⁶⁸Ni in the p3/2–f5/2–p1/2–g9/2 shell model with a quadrupole force, spin 2

⁶⁸Ni is modelled as twelve neutrons outside an inert ⁵⁶Ni core, in the finite basis of the orbits 1p3/2, 0f5/2, 1p1/2 and 0g9/2 at ε = 0, 0.8, 1.1 and 3.5 MeV. They interact only through the force −0.1 MeV·(r₁r₂/b²)² P₂(cos θ₁₂) between distinct nucleons, for oscillator orbitals of length b. Bound E, the lowest of the 3,510 levels with spin I = 2 and either parity.

Bounds are rounded outwards (lower ones down, upper ones up). Gaps come from the printed numbers, and each set of other percentages is rounded to sum to 100%, counting any unlisted rest.

Some diagonal elements of the interaction V, in MeV:
f5/2–f5/2, J = 0, 2, 4: −0.46, −0.05, 0.23
f5/2–p1/2, J = 2, 3: −0.06, 0.28
f5/2–g9/2, J = 2…7: −0.47, −0.16, 0.13, 0.30, 0.22, −0.26
p1/2–p1/2, J = 0: 0
p1/2–g9/2, J = 4, 5: 0, 0
g9/2–g9/2, J = 0, 2, 4, 6, 8: −0.73, −0.48, −0.01, 0.36, 0.13
Between J = 0 pairs in p3/2, f5/2, p1/2, g9/2, V ≈ [−0.41, −0.10, −0.57, 0; −0.10, −0.46, −0.48, 0; −0.57, −0.48, 0, 0; 0, 0, 0, −0.73].

Average over all determinants of (p3/2)⁴ (f5/2)⁶ (p1/2)². Pair counts times means of the unrounded V are 6·0.1350 for p3/2–p3/2, 24·0.0200 for p3/2–f5/2, 8·0.2025 for p3/2–p1/2, 15·0.0926 for f5/2–f5/2 and 12·0.1400 for f5/2–p1/2, with a mean of 0 for the other pair. With Σε = 7, this centroid, taken without regard to spin, is 12.98.

H is the sum over 66 pairs of V + (ε₁ + ε₂)/11, whose lowest eigenvalues are at least −0.955 (J = 0⁺), −0.620 (J = 2⁺), −0.257 (J = 0⁺), −0.228 (J = 1⁺), −0.122 (J = 2⁺) and −0.103 (J = 3⁻). So E ≥ 66·(−0.955) ≥ −63.03. By Yang's bound one pair state holds at most 12·12/(2·22) = 36/11 pairs, so filling the multiplets gives E ≥ (36/11)·(−0.955) + (180/11)·(−0.620) + (36/11)·(−0.257) + (108/11)·(−0.228) + (180/11)·(−0.122) + (186/11)·(−0.103) ≥ −20.09.

Minimizing ⟨H⟩ over two-body density matrices that obey necessary conditions gives a lower bound. Coupled to good angular momentum, the matrix has 65 entries, with ⟨I²⟩ = 6 (which fixes the spin only on average). D, Q and G require ⟨O†O⟩ ≥ 0 for O = aa, a†a† and a†a, and T1 and T2 require ⟨O†O + OO†⟩ ≥ 0 for a†a†a† and a†a†a, in blocks labelled by the rank and parity of O. Where a row's optimum clearly violates a block not yet imposed, one is named.
conditions | blocks, largest size | E ≥ | gap | violated eigenvalue | time
D | 13, 6 | −47.64 | 10725% | G(1⁺): −18 | 20 ms
DQ | 26, 6 | −4.16 | 2961% | G(1⁺): −4.1 | 30 ms
DG | 29, 9 | 9.80 | 468% | Q(2⁺): −0.17 | 40 ms
DQG | 42, 9 | 10.85 | 280% | T2(7/2⁺): −0.18 | 50 ms
+T1 | 63, 16 | 11.78 | 114% | T2(1/2⁻): −0.040 | 0.1 s
+T2 | 88, 50 | 12.13 | 52% | – | 0.7 s
From above, diagonalization in the better parity sector (22,385 states, 2 s) gives 12.42. So 12.13 ≤ E ≤ 12.42 MeV, with the lower bound from the +T2 row, whose own certificate isn't printed. Gaps to that upper bound are shares of 0.56 MeV, the trial state's gain below the centroid.

In the trial state, the DQG certificate's squares make up its gap of 1.57 MeV (G 61%, Q 31%, D 8%). Of its 16 G blocks, these matter most. Listed, from unrounded values, are the lowest eigenvalue at the DQ optimum, the MeV lost if the block is dropped, its squares' value in the trial state, and the main transitions in its leading square (where that is well determined).
block | eigenvalue | loss | value | transitions
(1⁺) | −4.12 | 1.4 | 0.21 | 39% f5/2→p3/2, 22% p1/2→p1/2, 19% p3/2→p3/2
(3⁺) | −2.41 | 0.60 | 0.36 | 87% g9/2→g9/2, 7% f5/2→f5/2, 5% p1/2→f5/2
(2⁻) | −1.41 | 0.53 | <0.001 | 100% g9/2→f5/2
(3⁻) | −0.37 | 0.37 | <0.001 | 65% g9/2→p3/2, 35% g9/2→f5/2
(4⁻) | 0.20 | 0.23 | 0.01 | 41% g9/2→p3/2, 38% g9/2→p1/2, 21% g9/2→f5/2
(0⁺) | −0.19 | 0.17 | 0.26 | –
(2⁺) | −3.14 | 0.15 | 0.11 | 42% p1/2→f5/2, 33% g9/2→g9/2, 14% p1/2→p3/2
(5⁻) | 0.30 | 0.053 | 0.01 | 43% g9/2→p1/2, 32% g9/2→f5/2, 25% g9/2→p3/2

The orbits' occupations (uncertified), and the number of pairs in the fullest J = 0 state:
optimum | p3/2 | f5/2 | p1/2 | g9/2 | pairs
DQ | 2.79 | 3.09 | 0.97 | 5.15 | 13.87
DQG | 3.17 | 4.37 | 0.71 | 3.75 | 0.93
+T1 | 3.64 | 5.28 | 0.67 | 2.41 | 1.14
+T2 | 3.75 | 5.38 | 0.71 | 2.16 | 0.99
diagonalization | 3.76 | 5.46 | 0.78 | 2.00 | 0.96

With ⟨H⟩ ≤ 12.42 added, the last rung proves that the lowest state has, on average, 3.27 to 3.98 nucleons in p3/2, 4.62 to 5.87 in f5/2, 0.27 to 1.24 in p1/2 and 1.41 to 3.03 in g9/2. So p1/2 holds at least 0.76 fewer than the 2 of simple filling.